Is there a gap in a weighted Motzkin chain?

Each site of an infinite chain has the states |0⟩, |u⟩, |d⟩, and H = Σhᵢ, where hᵢ acts on 2 consecutive sites as P₁ + P₂ + P₃ + P₄, with orthogonal projectors on
P₁: |0u⟩ − |u0⟩
P₂: |d0⟩ − |0d⟩
P₃: |00⟩ − 2|ud⟩
P₄: |du⟩
Bound Δ, the infimum of the positive spectrum over all finite defects and domain walls between zero-energy states.

Lower bounds on the levels εₘ are rounded down.

The moves conserve the count N(u) − N(d). Up to period 3, the repeating patterns on which no term acts are u and d.

On 3 sites, h₁+h₂ splits the strings on which it acts into connected classes:
000 0ud u0d ud0: [[4,−4,0,−4], [−4,13,−5,0], [0,−5,10,−5], [−4,0,−5,13]]/10, eigenvalues 0, 7/10, 13/10, 2
00u 0u0 u00 uud udu (and 1 more with this spectrum): [[7,−5,0,0,−4], [−5,10,−5,0,0], [0,−5,7,−4,0], [0,0,−4,8,0], [−4,0,0,0,18]]/10, characteristic polynomial (x − 1)(100x⁴ − 400x³ + 475x² − 150x + 4), eigenvalues 0.0293, 0.445, 1, 1.55, …
0uu u0u uu0 (and 1 more with this spectrum): [[1,−1,0], [−1,2,−1], [0,−1,1]]/2, eigenvalues 0, 1/2, 3/2
0du d0u du0: [[3,−1,0], [−1,2,−1], [0,−1,3]]/2, eigenvalues 1/2, 3/2, 2
duu (and 1 more with this spectrum): 1

Lower bounds. Let εₘ be the least nonzero level of m consecutive terms with open ends. Terms more than 1 apart commute, so their products are ≥ 0, and ‖h‖ ≤ 1. Squaring the block and adding its translates, as Knabe did, then gives Δ ≥ (mεₘ − 1)/(m − 1), which no length below makes positive. A semidefinite program also looks for a γ for which H² − γH splits into positive m-term pieces and positive distant products, so Δ ≥ γ.
m | largest matrix | εₘ ≥ | in the class of | unknowns in the program | γ | seconds
2 | 5 | 0.0293 | 00u | 4 | fails (≈ −0.92) | 0.02
3 | 12 | 0.0142 | 0000 | 50 | fails (≈ −0.062) | 0.04
4 | 30 | 0.0280 | 00uuu | 371 | none | 0.1
5 | 76 | 0.0249 | 00uuuu | – | not run | 0.06
6 | 196 | 0.0220 | 00uuuuu | – | not run | 0.2

Upper bounds. H maps a finite defect in such patterns only to other shapes and positions of it, and any positive level among these is at least Δ (z is the Bloch phase per step, tried at ±1). A search of hundreds of defects for low levels gave these examples:
- …ddd uuu… cannot move. On it H = 1.
- …uuu 0 uuu… only hops, in steps of 1. On it 2H = 2 − z − z⁻¹. Its rank is 0 at z = 1 but 1 at z = −1. So a band rises continuously from zero, as about 0.50 times the squared change in wave number.

Hence Δ = 0, and no block of any length could give a positive bound.